Raising a lower bound a few operators at a time: 7 electrons in 6 orbitals of the radical [CH]=CCN with its H5–C1–C2–C3 dihedral at 125°

The radical C₃H₆N (SMILES [CH]=CCN, with its heavy atoms numbered from the left), turned about its C1–C2 bond so that the dihedral H5–C1–C2–C3 is 125° (from 179°). Bond lengths in Å: C1–C2 1.29; C2–C3 1.52. We keep 7 electrons in 6 localized ROHF/cc-pVDZ orbitals of the doublet, and freeze the other 24. Filled in the mean field: 1 = σ(C2–C3), 2 = sp(N), 3 = π(C1–C2). Half filled: 4 = p(C1). Empty: 5 = π*(C1–C2), 6 = σ*(C2–C3).

Let a_p and b_p remove an up and a down electron from orbital p, and E_pq = a_p†a_q + b_p†b_q. Then H = Σ h_pq E_pq + ½ Σ (pq|rs) (E_pq E_rs − δ_qr E_ps) is defined by these rounded integrals, with h_pq = h_qp and (pq|rs) = (qp|rs) = (rs|pq). Any others are set to zero. That can drop small repulsion integrals, apart from their mean field, which we add to h. With that and the rounding, this H is only a model of the active space. Energies are in millihartree.
h11 = −2935, h22 = −2158, h33 = −2303, h44 = −2038, h55 = −2074, h66 = −1966, h12 = 34, h13 = −11, h14 = 28, h15 = 5, h16 = −116, h23 = 28, h24 = −22, h25 = −16, h26 = −42, h34 = 8, h35 = 156, h36 = 2, h45 = −18, h46 = −50, h56 = 29
(11|11) = 696, (11|22) = 251, (11|33) = 366, (11|44) = 294, (11|55) = 407, (11|66) = 629, (22|22) = 705, (22|33) = 168, (22|44) = 153, (22|55) = 176, (22|66) = 267, (33|33) = 458, (33|44) = 407, (33|55) = 469, (33|66) = 359, (44|44) = 532, (44|55) = 419, (44|66) = 289, (55|55) = 510, (55|66) = 401, (66|66) = 621
(13|13) = 16, (14|14) = 18, (15|15) = 22, (16|16) = 148, (26|26) = 9, (34|34) = 19, (35|35) = 134, (36|36) = 11, (45|45) = 18, (46|46) = 14, (56|56) = 21
(11|12) = 8, (11|14) = −59, (11|15) = 5, (11|16) = 17, (11|23) = −8, (11|24) = 4, (11|25) = 8, (11|26) = 31, (11|34) = −12, (11|35) = −106, (11|45) = 11, (11|46) = 31, (22|12) = −8, (22|13) = 8, (22|14) = −18, (22|15) = −6, (22|16) = −35, (22|24) = −22, (22|25) = −29, (22|26) = −46, (22|35) = −25, (22|45) = 6, (22|46) = 18, (33|12) = 9, (33|14) = 16, (33|16) = 72, (33|24) = 11, (33|25) = 12, (33|26) = 15, (33|35) = 6, (33|46) = −15, (44|12) = 6, (44|14) = 36, (44|16) = 32, (44|23) = 5, (44|24) = 15, (44|25) = 11, (44|26) = 9, (44|34) = 16, (44|35) = 87, (44|36) = −4, (44|45) = −13, (44|46) = −39, (55|12) = 11, (55|14) = 12, (55|16) = 90, (55|24) = 10, (55|25) = 13, (55|26) = 18, (55|34) = −5, (55|35) = −10, (55|46) = −17, (66|12) = 5, (66|14) = −50, (66|23) = −7, (66|24) = 4, (66|25) = 6, (66|26) = 29, (66|34) = −11, (66|35) = −101, (66|45) = 11, (66|46) = 33
(12|16) = 13, (13|15) = −17, (13|36) = 11, (13|45) = 4, (13|56) = −16, (14|16) = 17, (14|35) = 22, (14|45) = −4, (14|46) = −11, (15|35) = −5, (15|36) = −14, (15|56) = 20, (16|25) = 5, (16|26) = 5, (16|34) = −5, (16|35) = −40, (16|45) = 4, (16|46) = −23, (23|35) = 6, (24|35) = 4, (25|26) = 4, (26|35) = −7, (34|35) = 15, (34|45) = 13, (34|46) = −4, (35|45) = −11, (35|46) = −19, (36|56) = −14, (45|56) = −5

E₀ is the lowest energy of this finite-basis H for 7 electrons with total spin 1/2. ⟨H⟩ is linear in the moments γ_pq = ⟨E_pq⟩ and Γ(pq|rs) = ⟨E_pq E_rs⟩ − δ_qr γ_ps, the spin-free one- and two-electron reduced density matrices (RDMs). As H is real, we can take the state to be real, with γ_pq = γ_qp and Γ(pq|rs) = Γ(rs|pq) = Γ(qp|sr). Minimizing ⟨H⟩ over all values of the moments that meet a chosen set of necessary conditions is a semidefinite program, and gives a lower bound (the variational 2-RDM method, or bootstrap).

Our operators are the excitations E_pq, the triplet excitations M_pq = √6 b_p†a_q, the singlet pairs S_pq = b_q a_p + b_p a_q, the triplet pairs T_pq = √6 a_q a_p, the hole pairs S† and T†, and c_p = √2 a_p and c†. The square roots only clear fractions. Averaging a state over all directions of its spin leaves γ and Γ unchanged, so we always do so, for trial states too. Then γ and Γ determine the averages of our operators' products. Normal ordering gives
⟨E_pq†E_rs⟩ = δ_pr γ_qs + Γ(qp|rs)
⟨M_pq†M_rs⟩ = 3δ_pr γ_qs − Γ(qp|rs) − 2Γ(qs|rp)
⟨S_pq†S_rs⟩ = Γ(pr|qs) + Γ(ps|qr)
⟨T_pq†T_rs⟩ = Γ(pr|qs) − Γ(ps|qr)
For holes, add 2δ_pq w_rs + 2δ_rs w_pq − δ_ps w_rq − δ_rq w_ps to each Γ(pq|rs), where w = δ − γ.

The N-representability conditions that we impose are:
- Sum rules, two for the number of electrons and one for the total spin: Σ γ_pp = 7, Σ_r Γ(pq|rr) = 6γ_pq and Σ Γ(pq|qp) = −12.
- Box bounds: 0 ≤ γ_pp ≤ 2, 0 ≤ Γ(pp|qq) ≤ 4, and any other γ is within ±1 and Γ within ±2.
- ⟨A†A⟩ ≥ 0 for each single operator A above.
- The square O†O has ⟨O†O⟩ ≥ 0 for every real combination O of the operators in a chosen basis, so that their moment matrix ⟨A†B⟩ is positive semidefinite. It has a block for each type of operator, and the constant 1 counts as type E. Complete blocks give the P (S, T), Q (S†, T†) and G (E, M) conditions.

This H is small enough to diagonalize, so we do that first. To make a trial state, we take the main kets of the exact lowest state, and optimize and round their amplitudes. This trial state, which we don't normalize, gives an upper bound. In its kets, pq creates the singlet pair a_p†b_q† + a_q†b_p†, pp creates a_p†b_p†, and a lone p creates a_p†.
ψ = 200|11 22 33 4⟩ − 36|11 22 55 4⟩ − 16|22 33 66 4⟩ + 11|11 22 45 3⟩ + 5|11 22 35 4⟩ + 5|11 22 44 5⟩ − 4|11 22 55 3⟩ − 3|13 22 56 4⟩ + 3|22 33 44 6⟩ − 3|22 33 66 1⟩ + 3|22 35 44 1⟩ + 3|22 55 66 4⟩ + 2|11 22 35 6⟩ + 2|14 22 33 6⟩ − 2|22 33 55 4⟩ + |16 22 35 4⟩
Its energy is U ≈ −10233.955, and its correlation energy, counted from its first ket, is 42. The orbitals hold 1.98, 2.00, 1.93, 1.00, 0.07 and 0.01 electrons, each rounded separately. By the gap we mean U minus the lower bound, and by a gain or loss a rise or fall of the lower bound. We also solve with complete blocks beforehand, and use that bound and E₀ to judge our progress and decide when to stop.

We start with the operators that come nearest to annihilating ψ, those whose ⟨A†A⟩ in ψ is under 0.2 times its average over all states with this number and spin:
Block E: all but the constant, E11, E22, E33, E41, E42, E43, E44, E51, E52, E53, E54, E61, E62, E63 and E64
Block M: all but M41, M42, M43, M44, M51, M52, M53, M54, M61, M62, M63 and M64
Block S: all but S11, S12, S13, S14, S22, S23, S24, S33 and S34
Block S†: all but S45†, S46†, S55†, S56† and S66†
Block T: all but T12, T13, T14, T23, T24 and T34
Block T†: all but T36†, T45†, T46† and T56†
Block c: c5, c6
Block c†: c1†, c2†, c3†
The bound is then −11868.

At each step we look for single operators or small groups that would rule out the current minimizer, and shortlist them, mainly by cheap estimates that use ψ. We try each candidate by solving again, and keep the one that raises the bound most per operator. Those that we show or work through are picked afterwards: the winner, and a sample that favours large gains and violations. Choices are made before rounding, and ties or very near ties are broken arbitrarily. Gains, losses and computed bounds follow from the rounded gaps, so a very small gain or loss shows as zero. Moments, matrix entries, weights and other diagnostics are each rounded from unrounded values, so they can disagree in the last digits, or show as zero when small. Numbers are computed in floating point unless they are called proved. Proved bounds are rounded outwards, and the windows between them come from the printed numbers, as do percentages. By the minimizer we mean the optimal moments, taken near their analytic centre if they aren't unique.

In tables, O combines the new operators, and perhaps some already in the basis, so that its square has a negative average at the minimizer.

Steps 1 to 6, showing only what we keep:
step | gap | add | O | ⟨O†O⟩ | in ψ | gain
1 | 1634 | E53 | E53 − 0.6 E16 + 0.6 E35 − 0.6 E46 | −6.3 | 1.5 | 760
2 | 874 | E61 | E61 + 0.9 E25 + 0.9 E26 | −5.4 | 2.0 | 432
3 | 442 | M44 | M44 − 0.9 M35 + 0.8 M36 | −12 | 2.8 | 125
4 | 317 | S66† | S22† + 0.8 S66† | −5.1 | 2.5 | 101
5 | 216.4 | E51 | E36 − 0.7 E51 | −2.0 | 0.91 | 91.9
6 | 124.5 | S46† | S11† + 0.7 S46† | −1.0 | 0.47 | 21.8

The dual solution is a certificate: it writes ⟨H⟩ as the bound plus nonnegative terms, such as weighted squares. A term's slack is its value in ψ, so the slacks add up to the gap and show where the bound, or ψ, falls short. In a tight certificate, an operator's square can therefore have a large weight only if the operator nearly annihilates ψ. A certificate's split into squares isn't unique, so squares that we quote in different places can come from different splits. If a square averages to −v at the minimizer, forcing it up to zero should raise the bound by about kv²/2, where k is its stiffness. A new operator often gains more than that, since it allows other squares too. One extra solve gives the stiffness of every square: 1/k = gᵀ(∇²Φ)⁻¹g, where g is the gradient of that average with respect to the independent moments, and Φ = −μ Σ log det is the interior-point solver's barrier, summed over the blocks and scalar inequalities, at the central path's point with μ = gap/200.

Step 7. The gap is 102.7. We try 28 candidates, and show 9.
Terms with most slack, taking at most one from each block: the square of E35 − 0.61 E66 + 0.53 E53 + 0.35 E14 + … with weight 119 has 29; the square of S11† − 0.35 S14† + 0.29 S66† − 0.11 S35† + … with weight 108 has 19.
(a) The minimizer has Γ(25|26) = −2 (0.00 in ψ; coefficient 8 in ⟨H⟩). For A = S22† and B = S56†,
⟨A†A⟩ = 4 − 4γ22 + 2Γ(22|22) = 0.00
⟨A†B⟩ = 2Γ(25|26) = −4, ⟨B†B⟩ = 2 − γ55 − γ66 + Γ(55|66) + Γ(56|65) = 1.65
So O = A + 0.8B has ⟨O†O⟩ = −5.3, against 1.2 in ψ.
Adding S56† would give the enlarged matrix the lowest eigenvalue −3.3, whose eigenvector's square has stiffness 22, which suggests a gain of 120, except that a gain can't exceed the gap. It gains 20.1.
(b) The minimizer has Γ(16|16) = −0.42 (−0.16 in ψ; coefficient 148 in ⟨H⟩), Γ(11|11) = 1.72 and Γ(66|66) = 0.01. For O = S66 + 0.2 S11,
⟨O†O⟩ = 2Γ(66|66) + 0.08Γ(11|11) + 0.8Γ(16|16) = 0.020 + 0.138 − 0.336 = −0.178, against 0.058 in ψ.
Adding S11 would give eigenvalue −0.20 and stiffness 130, so we expect 2.6. It gains 6.3.
Gains from other candidates: E41 → 5.3; E44 → 11.4; E52 → 14.4; E62 → 15.6; M52 → 14.2; M62 → 15.8; S22 → 15.3.
We keep S56†, which puts a singlet pair into π*(C1–C2) and σ*(C2–C3).

Step 8. The gap is 82.6. We try 29 candidates, and show 7.
The off-diagonal moments that lower the minimizer's energy most, relative to ψ, are Γ(35|44) = −0.41 (0.00 in ψ; coefficient 174 in ⟨H⟩), Γ(16|16) = −0.43 (−0.16 in ψ; coefficient 148 in ⟨H⟩), Γ(35|35) = −0.52 (−0.35 in ψ; coefficient 134 in ⟨H⟩) and Γ(11|35) = 0.09 (−0.01 in ψ; coefficient −212 in ⟨H⟩).
The minimizer has Γ(36|45) = −0.32 (−0.01 in ψ; coefficient 0 in ⟨H⟩) and Γ(35|45) = 0.38 (0.02 in ψ; coefficient −22 in ⟨H⟩). For A = E36, B = E35 and C = E54,
⟨A†A⟩ = γ66 + Γ(36|63) = 0.03
⟨A†B⟩ = γ56 + Γ(35|63) = −0.01, ⟨B†B⟩ = γ55 + Γ(35|53) = 0.20
⟨A†C⟩ = Γ(36|45) = −0.32, ⟨B†C⟩ = Γ(35|45) = 0.38, ⟨C†C⟩ = γ44 + Γ(45|54) = 0.95
So O = A − 0.6B + 0.5C has ⟨O†O⟩ = −0.20, against 0.25 in ψ.
Adding E54 would give eigenvalue −0.20 and stiffness 48, so we expect 1.0. It gains 4.3.
Other candidates:
add | lowest eigenvector of the enlarged matrix | eigenvalue −v | eigenvector's square in ψ | k | kv²/2 | gain
E11, E44 | 0.6 E44 + 0.5 E35 + 0.3 E53 − 0.3 E11 + … | −0.58 | 0.079 | 31 | 5.2 | 39.4
M53 | 0.6 M35 − 0.5 M45 + 0.4 M34 − 0.3 M53 + … | −0.67 | 0.35 | 11 | 2.5 | 9.2
S11 | 0.8 S66 + 0.5 S55 + 0.3 S11 − 0.1 S35 + … | −0.27 | 0.17 | 99 | 3.6 | 7.9
S34 | 0.7 S55 − 0.6 S34 − 0.4 S45 + 0.09 S44 + … | −0.40 | 0.30 | 14 | 1.1 | 3.3
S55† | 0.6 S33† − 0.5 S34† + 0.4 S11† + 0.4 S55† + … | −0.53 | 0.24 | 32 | 4.5 | 8.7
T13, T14 | 0.6 T45 + 0.4 T46 + 0.4 T16 − 0.4 T35 + … | −0.018 | 0.10 | 56 | <0.1 | 0.1
We keep E11 and E44. The sum E11 + E66 counts the electrons in σ(C2–C3) and σ*(C2–C3) together, and that number fluctuates much less than its parts: its variance is 0.0014 in ψ, against 0.028 for E11 alone. The new certificate has E11 in the square of E35 + 0.73 E44 − 0.62 E66 + 0.38 E53 − 0.38 E11 + …, with weight 105, and its cross terms with E11 supply −110 of the coefficient −212 of Γ(11|35) in ⟨H⟩.

Step 9. The gap is 43.2. We try 24 candidates, and show 9.
Slack in each block or other part of the certificate, leaving out any that rounds to zero: E 20.8, M 13.2, S 1.2, S† 7.0, T 0.5, T† 0.5.
Terms with most slack: the square of E35 + 0.46 E44 + 0.38 E53 − 0.36 E66 + … with weight 170 has 12; the square of M35 − 0.77 M11 − 0.4 M16 − 0.31 M33 + … with weight 23 has 8; the square of S11† − 0.4 S14† + 0.17 S33† + 0.16 S66† + … with weight 147 has 5.
(a) The minimizer has Γ(34|45) = −0.33 (−0.09 in ψ; coefficient 26 in ⟨H⟩), Γ(35|45) = 0.13 (0.02 in ψ; coefficient −22 in ⟨H⟩), Γ(33|44) = 1.89, Γ(34|43) = −0.95, Γ(35|44) = 0.00, Γ(44|55) = 0.11, Γ(45|54) = −0.08, Γ(45|55) = −0.009 and Γ(55|55) = 0.03. For O = S45 − 0.6 S55 + 0.5 S34,
⟨O†O⟩ = [Γ(44|55) + Γ(45|54)] + 0.72Γ(55|55) + 0.25[Γ(33|44) + Γ(34|43)] − 2.4Γ(45|55) + [Γ(34|45) + Γ(35|44)] − 1.2Γ(35|45) = 0.030 + 0.022 + 0.235 + 0.022 − 0.330 − 0.156 = −0.177, against 0.20 in ψ.
Adding S34 would give eigenvalue −0.15 and stiffness 96, so we expect 1.1. It gains 2.1.
(b) The minimizer has Γ(33|33) = 1.81 (1.92 in ψ), Γ(35|35) = −0.52 (−0.35 in ψ; coefficient 134 in ⟨H⟩), γ33 = 1.891 and γ55 = 0.10. For O = S33† + 0.3 S55†,
⟨O†O⟩ = [4 − 4γ33 + 2Γ(33|33)] + 0.09[4 − 4γ55 + 2Γ(55|55)] + 1.2Γ(35|35) = 0.06 + 0.33 − 0.62 = −0.23, against 0.058 in ψ.
Adding S55† would give eigenvalue −0.31 and stiffness 110, so we expect 5.3. It gains 6.9.
(c) The minimizer has Γ(33|55) = 0.06 (0.01 in ψ) and Γ(35|53) = 0.04. For O = M35 − 0.3 M53,
⟨O†O⟩ = [3γ55 − 2Γ(33|55) − Γ(35|53)] + 0.09[3γ33 − 2Γ(33|55) − Γ(35|53)] + 1.8Γ(35|35) = 0.14 + 0.50 − 0.94 = −0.30, against 0.10 in ψ.
Adding M53 would give eigenvalue −0.41 and stiffness 47, so we expect 4.0. It gains 10.2.
Gains from other candidates: E43 → 4.2; M51 → 1.2; M54 → 0.9; M61 → 1.2; S33 → 5.2; T34 → 0.2.
We keep M53, which moves an electron from π(C1–C2) to π*(C1–C2) and flips its spin. To see why M35 and M53 go together, note that M35|11 22 55 4⟩ = −M53|11 22 33 4⟩. These kets have amplitudes −36 and 200 in ψ, so they cancel in M35 − 0.18 M53. Its square averages to 0.013 in ψ, against 0.20 for M35 alone.

Step 10. The gap is 33.0. We try 29 candidates, and show 7.
(a) The minimizer has Γ(55|66) = 0.05 (0.00 in ψ) and Γ(33|66) = 0.08 (0.03 in ψ). For A = E66, B = E55, C = E11 and D = E33,
⟨A†A⟩ = γ66 + Γ(66|66) = 0.04
⟨A†B⟩ = Γ(55|66) = 0.051, ⟨B†B⟩ = γ55 + Γ(55|55) = 0.14
⟨A†C⟩ = Γ(11|66) = 0.005, ⟨B†C⟩ = Γ(11|55) = 0.147, ⟨C†C⟩ = γ11 + Γ(11|11) = 3.91
⟨A†D⟩ = Γ(33|66) = 0.080, ⟨B†D⟩ = Γ(33|55) = 0.009, ⟨C†D⟩ = Γ(11|33) = 3.75, ⟨D†D⟩ = γ33 + Γ(33|33) = 3.76
So O = A − 0.8B + 0.7C − 0.7D has ⟨O†O⟩ = −0.13, against 0.006 in ψ.
Adding E33 would give eigenvalue −0.060 and stiffness 1000, so we expect 1.8. It gains 4.7.
(b) The minimizer has Γ(33|66) = 0.08 (0.03 in ψ) and Γ(34|36) = 0.08 (0.00 in ψ; coefficient 0 in ⟨H⟩). For A = M36, B = M15 and C = M43,
⟨A†A⟩ = 3γ66 − 2Γ(33|66) − Γ(36|63) = 0.003
⟨A†B⟩ = −2Γ(13|65) − Γ(15|63) = −0.003, ⟨B†B⟩ = 3γ55 − 2Γ(11|55) − Γ(15|51) = 0.05
⟨A†C⟩ = −3Γ(34|36) = −0.23, ⟨B†C⟩ = −2Γ(14|35) − Γ(15|34) = 0.34, ⟨C†C⟩ = 3γ33 − 2Γ(33|44) − Γ(34|43) = 2.87
So O = A − 0.6B + 0.2C has ⟨O†O⟩ = −0.034, against 0.11 in ψ.
Adding M43 would give eigenvalue −0.15 and stiffness 52, so we expect 0.6. It gains 1.5.
Gains from other candidates: E64 → 3.7; M61 → 1.0; S34 → 2.0; S45† → 2.9; S55† → 3.1.
We keep E33, which counts the electrons in π(C1–C2). The sum E33 + E55 counts the electrons in π(C1–C2) and π*(C1–C2) together, and that number fluctuates much less than its parts: its variance is 0.0014 in ψ, against 0.13 for E33 alone. The new certificate has E33 in the square of E66 + 0.68 E11 − 0.57 E33 − 0.56 E55 + …, with weight 71.

Step 11. The gap is 28.31. We try 26 candidates, and show 7.
Slack by part: E 15.1, M 6.5, S 1.0, S† 5.3, T 0.3, T† 0.1.
Terms with most slack: the square of E35 − 0.81 E46 + 0.78 E14 + 0.61 E44 + … with weight 68 has 7; the square of M35 − 0.64 M11 − 0.46 M16 − 0.39 M66 + … with weight 38 has 3.6; the square of S11† − 0.47 S14† + 0.2 S33† + 0.19 S22† + … with weight 100 has 3.4.
Off the diagonal, the energy is lowered most by Γ(14|35) = −0.20 (−0.03 in ψ; coefficient 44 in ⟨H⟩), Γ(16|16) = −0.21 (−0.16 in ψ; coefficient 148 in ⟨H⟩), Γ(35|46) = 0.19 (0.02 in ψ; coefficient −38 in ⟨H⟩) and Γ(11|34) = 0.24 (0.00 in ψ; coefficient −24 in ⟨H⟩).
add | eigenvector | −v | in ψ | k | kv²/2 | gain
E41 | 0.6 E35 + 0.5 E36 − 0.3 E46 + 0.3 E41 + … | −0.075 | 0.064 | 220 | 0.62 | 3.14
E43 | 0.7 E45 + 0.4 E43 − 0.3 E16 + 0.3 E35 + … | −0.17 | 0.10 | 170 | 2.5 | 3.75
M41 | 0.6 M15 + 0.6 M36 + 0.3 M13 + 0.1 M41 + … | −0.033 | 0.060 | 150 | 0.08 | 0.31
M61 | 0.7 M16 − 0.5 M35 − 0.4 M46 − 0.1 M61 + … | −0.057 | 0.053 | 760 | 1.2 | 2.25
S33 | 0.7 S66 + 0.5 S55 + 0.3 S45 + 0.2 S33 + … | −0.19 | 0.094 | 72 | 1.3 | 1.71
S45† | 0.6 S33† + 0.5 S34† + 0.4 S45† − 0.3 S11† + … | −0.21 | 0.18 | 51 | 1.1 | 3.35
S55† | 0.8 S33† + 0.6 S11† + 0.2 S55† + 0.2 S66† + … | −0.14 | 0.10 | 130 | 1.3 | 3.20
We keep E43, which moves an electron from π(C1–C2) to p(C1).

Step 12. The gap is 24.56. We try 28 candidates, and show 10.
(a) The minimizer has Γ(36|36) = −0.27 (0.00 in ψ; coefficient 11 in ⟨H⟩), γ33 = 1.91, γ66 = 0.027, Γ(33|66) = 0.045 and Γ(36|63) = −0.02. For O = M36 − 0.1 M63,
⟨O†O⟩ = [3γ66 − 2Γ(33|66) − Γ(36|63)] + 0.01[3γ33 − 2Γ(33|66) − Γ(36|63)] + 0.6Γ(36|36) = 0.011 + 0.057 − 0.162 = −0.094, against 0.061 in ψ.
Adding M63 would give eigenvalue −0.14 and stiffness 82, so we expect 0.80. It gains 1.30.
(b) The minimizer has Γ(15|36) = 0.09 (0.02 in ψ; coefficient −28 in ⟨H⟩) and Γ(16|35) = 0.09 (0.05 in ψ; coefficient −80 in ⟨H⟩). For A = S56, B = S45 and C = S13,
⟨A†A⟩ = Γ(55|66) + Γ(56|65) = 0.0157
⟨A†B⟩ = Γ(45|56) + Γ(46|55) = 0.002, ⟨B†B⟩ = Γ(44|55) + Γ(45|54) = 0.04
⟨A†C⟩ = Γ(15|36) + Γ(16|35) = 0.189, ⟨B†C⟩ = Γ(14|35) + Γ(15|34) = −0.09, ⟨C†C⟩ = Γ(11|33) + Γ(13|31) = 1.90
So O = A − 0.2B − 0.1C has ⟨O†O⟩ = −0.0059, against 0.010 in ψ.
Adding S13 would give eigenvalue −0.010 and stiffness 1400, so we expect 0.07. It gains 0.20.
(c) The minimizer has Γ(35|46) = 0.24 (0.02 in ψ; coefficient −38 in ⟨H⟩), γ44 = 1.01, γ55 = 0.092, Γ(35|35) = −0.36, Γ(35|53) = −0.016, Γ(35|64) = −0.04 and Γ(46|64) = 0.02. For O = E35 + 0.2 E53 − 0.2 E64,
⟨O†O⟩ = [γ55 + Γ(35|53)] + 0.04[γ33 + Γ(35|53)] + 0.04[γ44 + Γ(46|64)] + 0.4Γ(35|35) − 0.4Γ(35|46) − 0.08Γ(35|64) = 0.076 + 0.076 + 0.041 − 0.144 − 0.096 + 0.003 = −0.044, against 0.037 in ψ.
Adding E64 would give eigenvalue −0.062 and stiffness 780, so we expect 1.5. It gains 4.27.
Gains from other candidates: E41 → 2.12; M61 → 2.56; S14 → 0.38; S33 → 1.51; S55† → 3.33; T45† and T56† → 0.10; T56† → 0.05.
We keep E64, which moves an electron from p(C1) to σ*(C2–C3).

Step 13. The gap is 20.29. We try 25 candidates, and show 8.
Slack by part: E 11.1, M 3.5, S 0.3, S† 4.7, T 0.4, T† 0.3.
Terms with most slack: the square of E35 + 0.63 E14 − 0.57 E66 − 0.53 E13 + … with weight 86 has 3.3; the square of S11† − 0.37 S14† − 0.22 S26† + 0.21 S33† + … with weight 98 has 3.0.
(a) The minimizer has Γ(14|35) = −0.20 (−0.03 in ψ; coefficient 44 in ⟨H⟩) and Γ(14|45) = 0.13 (0.00 in ψ; coefficient −8 in ⟨H⟩). For A = E35, B = E45, C = E41 and D = E53,
⟨A†A⟩ = γ55 + Γ(35|53) = 0.082
⟨A†B⟩ = Γ(35|54) = −0.004, ⟨B†B⟩ = γ55 + Γ(45|54) = 0.06
⟨A†C⟩ = Γ(14|35) = −0.200, ⟨B†C⟩ = γ15 + Γ(14|45) = 0.14, ⟨C†C⟩ = γ11 + Γ(14|41) = 1.01
⟨A†D⟩ = Γ(35|35) = −0.352, ⟨B†D⟩ = Γ(35|45) = 0.06, ⟨C†D⟩ = Γ(14|53) = 0.04, ⟨D†D⟩ = γ33 + Γ(35|53) = 1.90
So O = A − 0.4B + 0.2C + 0.2D has ⟨O†O⟩ = −0.038, against 0.037 in ψ.
Adding E41 would give eigenvalue −0.053 and stiffness 470, so we expect 0.66. It gains 2.85.
(b) The minimizer has Γ(36|36) = −0.29 (0.00 in ψ; coefficient 11 in ⟨H⟩), Γ(33|33) = 1.891 (1.923 in ψ), γ33 = 1.911, γ55 = 0.09, γ66 = 0.02, Γ(35|35) = −0.352, Γ(55|55) = 0.08, Γ(56|56) = −0.01 and Γ(66|66) = 0.01. For O = S33† + 0.2 S55† + 0.1 S66†,
⟨O†O⟩ = [4 − 4γ33 + 2Γ(33|33)] + 0.04[4 − 4γ55 + 2Γ(55|55)] + 0.01[4 − 4γ66 + 2Γ(66|66)] + 0.8Γ(35|35) + 0.4Γ(36|36) + 0.08Γ(56|56) = 0.138 + 0.152 + 0.039 − 0.282 − 0.116 − 0.001 = −0.070, against 0.044 in ψ.
Adding S55† would give eigenvalue −0.13 and stiffness 170, so we expect 1.4. It gains 3.04.
Gains from other candidates: E54 → 1.64; E63 → 1.87; M41 → 0.19; M61 → 1.73; S14 → 0.11; S33 → 1.84.
We keep S55†, which puts a singlet pair into π*(C1–C2). Note that S33†|11 22 55 4⟩ = S55†|11 22 33 4⟩. These kets have amplitudes −36 and 200 in ψ, so they cancel in S33† + 0.18 S55†. Its square averages to 0.0025 in ψ, against 0.13 for S33† alone. The new certificate has S55† in the square of S33† + 0.98 S11† − 0.55 S25† + 0.21 S55† + …, with weight 22, and its cross terms with S55† supply 18 of the coefficient 22 of Γ(15|15) in ⟨H⟩.

Step 14. The gap is 17.25. We try 25 candidates, and show 10.
(a) The minimizer has Γ(15|36) = 0.09 (0.02 in ψ; coefficient −28 in ⟨H⟩) and Γ(16|16) = −0.21 (−0.16 in ψ; coefficient 148 in ⟨H⟩). For A = M16, B = M35, C = M53 and D = M61,
⟨A†A⟩ = 3γ66 − 2Γ(11|66) − Γ(16|61) = 0.053
⟨A†B⟩ = −2Γ(13|56) − Γ(16|53) = −0.041, ⟨B†B⟩ = 3γ55 − 2Γ(33|55) − Γ(35|53) = 0.23
⟨A†C⟩ = −2Γ(15|36) − Γ(16|35) = −0.25, ⟨B†C⟩ = −3Γ(35|35) = 1.02, ⟨C†C⟩ = 3γ33 − 2Γ(33|55) − Γ(35|53) = 5.72
⟨A†D⟩ = −3Γ(16|16) = 0.62, ⟨B†D⟩ = −2Γ(15|36) − Γ(16|35) = −0.25, ⟨C†D⟩ = −2Γ(13|56) − Γ(16|53) = −0.04, ⟨D†D⟩ = 3γ11 − 2Γ(11|66) − Γ(16|61) = 5.90
So O = A − 0.4B + 0.1C − 0.1D has ⟨O†O⟩ = −0.036, against 0.0075 in ψ.
Adding M61 would give eigenvalue −0.056 and stiffness 960, so we expect 1.5. It gains 1.83.
(b) The minimizer has Γ(14|33) = −0.07 (0.00 in ψ; coefficient 32 in ⟨H⟩) and Γ(14|35) = −0.21 (−0.03 in ψ; coefficient 44 in ⟨H⟩). For A = S34†, B = S13† and C = S45†,
⟨A†A⟩ = 2 − γ33 − γ44 + Γ(33|44) + Γ(34|43) = 0.013
⟨A†B⟩ = −γ14 + Γ(13|34) + Γ(14|33) = 0.005, ⟨B†B⟩ = 2 − γ11 − γ33 + Γ(11|33) + Γ(13|31) = 0.02
⟨A†C⟩ = −γ35 + Γ(34|45) + Γ(35|44) = −0.20, ⟨B†C⟩ = Γ(14|35) + Γ(15|34) = −0.14, ⟨C†C⟩ = 2 − γ44 − γ55 + Γ(44|55) + Γ(45|54) = 0.97
So O = A + 0.6B + 0.3C has ⟨O†O⟩ = −0.057, against 0.069 in ψ.
Adding S45† would give eigenvalue −0.076 and stiffness 160, so we expect 0.46. It gains 2.40.
Gains from other candidates: E41 → 3.10; E54 → 1.53; E63 → 0.91; M51 → 0.11; M54 → 0.62; M63 → 0.15; S33 → 0.73; T36† → 0.03.
We keep E41, which moves an electron from σ(C2–C3) to p(C1).

Step 15. The gap is 14.15. We try 24 candidates, and show 8.
Off the diagonal, the energy is lowered most by Γ(11|35) = 0.015 (−0.008 in ψ; coefficient −212 in ⟨H⟩), Γ(16|16) = −0.191 (−0.158 in ψ; coefficient 148 in ⟨H⟩) and γ46 = 0.04 (0.00 in ψ; coefficient −100 in ⟨H⟩).
add | eigenvector | −v | in ψ | k | kv²/2 | gain
E54 | 0.8 E34 + 0.4 E16 − 0.3 E35 + 0.2 E54 + … | −0.053 | 0.046 | 440 | 0.62 | 1.46
E63 | 0.8 E36 − 0.3 E15 + 0.3 E45 + 0.1 E63 + … | −0.019 | 0.023 | 2500 | 0.45 | 0.95
M51 | 0.4 M46 − 0.4 M14 + 0.4 M26 − 0.04 M51 + … | −0.0046 | 0.023 | 1100 | 0.01 | 0.05
M54 | 0.8 M35 − 0.3 M15 + 0.3 M36 + 0.1 M54 + … | −0.023 | 0.044 | 600 | 0.16 | 0.38
M61 | 0.8 M16 − 0.5 M35 − 0.1 M46 − 0.1 M61 + … | −0.045 | 0.020 | 1400 | 1.4 | 1.49
S13 | 0.9 S56 − 0.4 S36 − 0.2 S45 − 0.07 S13 + … | −0.0056 | 0.0082 | 3200 | 0.05 | 0.08
S33 | 0.7 S66 + 0.6 S55 + 0.3 S44 + 0.2 S33 + … | −0.076 | 0.028 | 230 | 0.66 | 0.84
S45† | 0.8 S34† + 0.4 S33† + 0.2 S45† − 0.2 S11† + … | −0.057 | 0.047 | 290 | 0.47 | 1.01
We keep M61, which moves an electron from σ(C2–C3) to σ*(C2–C3) and flips its spin. Note that M16|22 33 66 4⟩ = −M61|11 22 33 4⟩. These kets have amplitudes −16 and 200 in ψ, so they cancel in M16 − 0.08 M61. Its square averages to 0.0031 in ψ, against 0.041 for M16 alone. The new certificate has M61 in the square of M16 + 0.57 M11 + 0.56 M66 − 0.09 M61 + …, with weight 65, and its cross terms with M61 supply 37 of the coefficient 148 of Γ(16|16) in ⟨H⟩.

Step 16. The gap is 12.66. We try 27 candidates, and show 11.
Slack by part: E 6.8, M 2.7, S 0.3, S† 2.6, T 0.3.
(a) The minimizer has Γ(22|33) = 3.81 (3.86 in ψ) and Γ(23|32) = −1.905 (−1.930 in ψ; coefficient 0 in ⟨H⟩). For A = T23†, B = T12†, C = T34† and D = T56†,
⟨A†A⟩ = 6 − 3γ22 − 3γ33 + Γ(22|33) − Γ(23|32) = 0.0020
⟨A†B⟩ = 3γ13 + Γ(12|23) − Γ(13|22) = 0.0005, ⟨B†B⟩ = 6 − 3γ11 − 3γ22 + Γ(11|22) − Γ(12|21) = 0.0027
⟨A†C⟩ = 3γ24 + Γ(23|34) − Γ(24|33) = 0.0094, ⟨B†C⟩ = Γ(13|24) − Γ(14|23) = 0.002, ⟨C†C⟩ = 6 − 3γ33 − 3γ44 + Γ(33|44) − Γ(34|43) = 0.17
⟨A†D⟩ = Γ(25|36) − Γ(26|35) = −0.099, ⟨B†D⟩ = Γ(15|26) − Γ(16|25) = 0.079, ⟨C†D⟩ = Γ(35|46) − Γ(36|45) = 0.16, ⟨D†D⟩ = 6 − 3γ55 − 3γ66 + Γ(55|66) − Γ(56|65) = 5.69
So O = A − 0.6B − 0.1C + 0.03D has ⟨O†O⟩ = −0.0022, against 0.0060 in ψ.
Adding T56† would give eigenvalue −0.0031 and stiffness 2700, so we expect 0.01. It gains 0.06.
(b) The minimizer has Γ(34|45) = −0.23 (−0.09 in ψ; coefficient 26 in ⟨H⟩), Γ(34|43) = −0.990 (−0.961 in ψ; coefficient 19 in ⟨H⟩), γ44 = 1.006 and Γ(45|54) = −0.02. For O = E34 + 0.2 E54,
⟨O†O⟩ = [γ44 + Γ(34|43)] + 0.04[γ44 + Γ(45|54)] + 0.4Γ(34|45) = 0.016 + 0.039 − 0.092 = −0.037, against 0.042 in ψ.
Adding E54 would give eigenvalue −0.061 and stiffness 420, so we expect 0.78. It gains 1.57.
Gains from other candidates: E63 → 0.92; M43, M54 and M63 → 1.49; M51 → 0.06; M51, M54 and M63 → 1.36; M63 → 0.47; M64 → 0.34; S33 → 1.15; S45† → 1.30; T14 → 0.17.
We keep E54, which moves an electron from p(C1) to π*(C1–C2).

Step 17. The gap is 11.09. We try 25 candidates, and show 10.
Terms with most slack: the square of E13 + 0.7 E34 + 0.69 E45 + 0.65 E35 + … with weight 32 has 2.0; the square of S11† + 0.85 S22† + 0.73 S33† + 0.27 S12† + … with weight 26 has 0.8; the square of M16 + 0.69 M11 + 0.63 M66 − 0.53 M35 + … with weight 50 has 0.7.
(a) The minimizer has Γ(36|36) = −0.156 (0.00 in ψ; coefficient 11 in ⟨H⟩), γ33 = 1.91, γ66 = 0.020, Γ(33|66) = 0.033 and Γ(36|63) = −0.017. For O = M36 − 0.1 M63,
⟨O†O⟩ = [3γ66 − 2Γ(33|66) − Γ(36|63)] + 0.01[3γ33 − 2Γ(33|66) − Γ(36|63)] + 0.6Γ(36|36) = 0.011 + 0.057 − 0.094 = −0.026, against 0.061 in ψ.
Adding M63 would give eigenvalue −0.037 and stiffness 380, so we expect 0.26. It gains 0.35.
(b) The minimizer has Γ(56|56) = −0.015 (0.002 in ψ; coefficient 21 in ⟨H⟩), Γ(33|33) = 1.91, Γ(35|35) = −0.36, Γ(55|55) = 0.08 and Γ(66|66) = 0.017. For O = S66 + 0.9 S55 + 0.3 S33,
⟨O†O⟩ = 2Γ(66|66) + 1.62Γ(55|55) + 0.18Γ(33|33) + 3.6Γ(56|56) + 1.2Γ(36|36) + 1.08Γ(35|35) = 0.034 + 0.130 + 0.344 − 0.054 − 0.187 − 0.389 = −0.122, against 0.11 in ψ.
Adding S33 would give eigenvalue −0.082 and stiffness 210, so we expect 0.71. It gains 0.92.
(c) For O = E36 + 0.1 E63,
⟨O†O⟩ = [γ66 + Γ(36|63)] + 0.01[γ33 + Γ(36|63)] + 0.2Γ(36|36) = 0.0030 + 0.0189 − 0.0312 = −0.0093, against 0.020 in ψ.
Adding E63 would give eigenvalue −0.015 and stiffness 3100, so we expect 0.35. It gains 0.73.
Gains from other candidates: E52 → 0.15; M51 → 0.04; M51, M54 and M63 → 0.99; M54 → 0.15; S13 → 0.03; S34 → 0.19; S45† → 0.68.
We keep S33, which takes a singlet pair from π(C1–C2). Note that S55|11 22 55 4⟩ = S33|11 22 33 4⟩. These kets have amplitudes −36 and 200 in ψ, so they cancel in S55 + 0.18 S33. Its square averages to 0.0020 in ψ, against 0.13 for S55 alone. The new certificate has S33 in the square of S55 + 0.77 S66 + 0.56 S16 + 0.21 S33 + …, with weight 10, and its cross terms with S33 supply 6.5 of the coefficient 11 of Γ(36|36) in ⟨H⟩.

Steps 18 to 21, showing only what we keep:
step | gap | add | O | ⟨O†O⟩ | in ψ | gain
18 | 10.17 | S11 | S66 + 0.7 S55 + 0.2 S33 + 0.1 S11 | −0.031 | 0.024 | 0.43
19 | 9.74 | S45† | S34† + 0.8 S33† + 0.3 S45† + 0.1 S55† | −0.015 | 0.060 | 0.44
20 | 9.30 | E62 | E16 − 0.5 E15 − 0.5 E35 − 0.13 E53 + 0.1 E61 + 0.03 E62 | −0.00043 | 0.0030 | 0.26
21 | 9.04 | M64 | M16 + 0.2 M35 − 0.2 M55 − 0.08 M61 + 0.05 M64 | −0.0030 | 0.0084 | 0.23

With 22 operators added, the bound is −10242.77 and the gap is 8.81. We stop here, because little is left to gain in this way.

To judge what completing one block would gain, we can add up kv²/2 over the negative eigenvectors that it would have at the last minimizer:
block | lowest eigenvalue | Σ kv²/2 | gain
E | −0.0017 | 0.05 | 0.25
M | −0.015 | 0.24 | 0.62
S | −0.019 | 0.20 | 0.37
T | −0.0022 | 0.03 | 0.12
T† | −0.0020 | 0.02 | 0.08
Completing every block, which gives all of P, Q and G, would leave a gap of 7.71. Adding the T1 and T2 conditions as well, ⟨O†O + OO†⟩ ≥ 0 for every cubic O, would leave 1.584.

The sum-of-squares certificate for the conditions that we chose, rounded to rational numbers and verified in exact arithmetic, proves E₀ ≥ −10242.77. These are some of its main squares:
weight | operator | slack
411 | E16 − 0.11 E35 + 0.09 E61 + 0.09 E21 + … | 0.6
198 | E35 + 0.41 E44 − 0.34 E66 − 0.3 E11 + … | 1.3
89 | M16 + 0.36 M11 + 0.29 M66 − 0.16 M26 + … | 0.5
82 | E66 + 0.96 E11 − 0.69 E33 − 0.68 E55 + … | 0.7
44 | S11† + 0.38 S16† + 0.23 S33† − 0.16 S12† + … | 0.2
34 | M35 + 0.34 M11 − 0.18 M53 − 0.17 M23 + … | 0.5
Note that E16|22 33 66 4⟩ = E61|11 22 33 4⟩. These kets have amplitudes −16 and 200 in ψ, so they cancel in E16 + 0.08 E61. Its square averages to 0.0018 in ψ, against 0.014 for E16 alone.

With the trial state, we have proved −10242.77 ≤ E₀ ≤ −10233.95, a window of 8.82, or 21% of ψ's correlation energy. Our earlier diagonalization gave E₀ ≈ −10235.02, so the lower bound is off by 7.75 and the upper by 1.07.